A particle in a convex octagon

The vertices are A(4, 0), B(9, 1), C(10, 4), D(9, 9), E(4, 9), F(2, 8), G(0, 3) and H(2, 1). Bound the lowest eigenvalue λ of the continuum −∇² with hard walls.

Bounds are rounded outwards (lower ones down, upper ones up), and mean energies are rounded up. Gaps and errors come from the printed bounds.

Each side has a linear function d that vanishes on it, and a point's distance from it is d/|∇d|.

side | function | length | value at (5, 5) | length/distance
AB | d₁ = 5y + 4 − x | √26 | 24 | 13/12
BC | d₂ = y + 26 − 3x | √10 | 16 | 5/8
CD | d₃ = 54 − 5x − y | √26 | 24 | 13/12
DE | d₄ = 9 − y | 5 | 4 | 5/4
EF | d₅ = x + 14 − 2y | √5 | 9 | 5/9
FG | d₆ = 5x + 6 − 2y | √29 | 21 | 29/21
GH | d₇ = x + y − 3 | 2√2 | 7 | 4/7
HA | d₈ = x + 2y − 4 | √5 | 11 | 5/11

The area is S = 69.5, the perimeter P = 31.046, and the last column adds up to Q = 7.0041. As 5d₁ + 23d₄ + d₆ = 233, the inradius is R ≤ 233/(5√26 + 23 + √29) ≤ 4.325. With j = 2.4048255… the first zero of J₀, the classical inequalities for convex regions give:

name | inequality | bound
Hersch | λ ≥ (π/2R)² | 0.1319
Makai | λ ≥ (πP/4S)² | 0.1230
Faber–Krahn | λ ≥ πj²/S | 0.2614
Pólya–Szegő | λ ≤ j²Q/2S | 0.2915
Pólya | λ ≤ (πP/2S)² | 0.4924

Next, |∇ψ|² = (1/10)(∂xψ + 3∂yψ)² + (1/10)(3∂xψ − ∂yψ)². The longest chords in these directions are 3×(1, 3) (between A and (7, 9)) and (49/17)×(3, −1) (between B and (6/17, 66/17)). On a chord t×v, the squared derivative along v costs at least π²/t², so λ ≥ π²(1/90 + 289/24010) ≥ 0.2284.

Barta's bound is the infimum of −∇²φ/φ for a positive φ. With φ = d₁^0.85 d₂^0.35 d₃^0.7 d₄^0.9 d₅^0.05 d₆^0.8 d₇^0.6 d₈^0.05 that ratio is

3.315/d₁² + 2.275/d₂² + 5.46/d₃² + 0.09/d₄² + 0.2375/d₅² + 4.64/d₆² + 0.48/d₇² + 0.2375/d₈² − 4.76/(d₁d₂) + 7.65/(d₁d₄) + 0.935/(d₁d₅) + 20.4/(d₁d₆) − 4.08/(d₁d₇) − 0.765/(d₁d₈) − 6.86/(d₂d₃) + 0.63/(d₂d₄) + 0.175/(d₂d₅) + 9.52/(d₂d₆) + 0.84/(d₂d₇) + 0.035/(d₂d₈) − 1.26/(d₃d₄) + 0.21/(d₃d₅) + 25.76/(d₃d₆) + 5.04/(d₃d₇) + 0.49/(d₃d₈) − 0.18/(d₄d₅) − 2.88/(d₄d₆) + 1.08/(d₄d₇) + 0.18/(d₄d₈) − 0.72/(d₅d₆) + 0.06/(d₅d₇) + 0.015/(d₅d₈) − 2.88/(d₆d₇) − 0.08/(d₆d₈) − 0.18/(d₇d₈).

Exact Bernstein coefficients on 24 triangles show it to be at least 0.216. At (5.2, 4.5), where d = (21.3, 14.9, 23.5, 4.5, 10.2, 23, 6.7, 10.2), it is 0.2169. This bound is below Faber–Krahn's.

Crouzeix–Raviart elements prove λ₂ ≥ 0.644, so Temple's bound is mean − variance/(0.644 − mean). The trial states are d₁d₂d₃d₄d₅d₆d₇d₈ times a polynomial. The mean energy and variance below belong to the polynomial that is best for Temple, and Rayleigh's upper bound has its own.

degree | terms | mean | variance | Temple | Rayleigh | gap/Rayleigh | time
0 | 1 | 0.3073 | 0.0611 | 0.1258 | 0.3073 | 59% | 6 ms
1 | 3 | 0.3045 | 0.06044 | 0.1264 | 0.3023 | 58% | 7 ms
2 | 6 | 0.2888 | 0.05213 | 0.1420 | 0.2817 | 50% | 8 ms
4 | 15 | 0.2907 | 0.04142 | 0.1734 | 0.2743 | 37% | 10 ms
6 | 28 | 0.2911 | 0.0358 | 0.1896 | 0.2716 | 30% | 20 ms
8 | 45 | 0.2911 | 0.03141 | 0.2020 | 0.27056 | 25% | 40 ms

Lehmann–Goerisch with 1256 quintic finite-element functions gives 0.2697062 ≤ λ ≤ 0.2697064. Measured from the latter, Temple's error at degree 8 is about 79 times Rayleigh's. At H, with 161.6°, ψ grows as r^1.11, but these polynomials as r².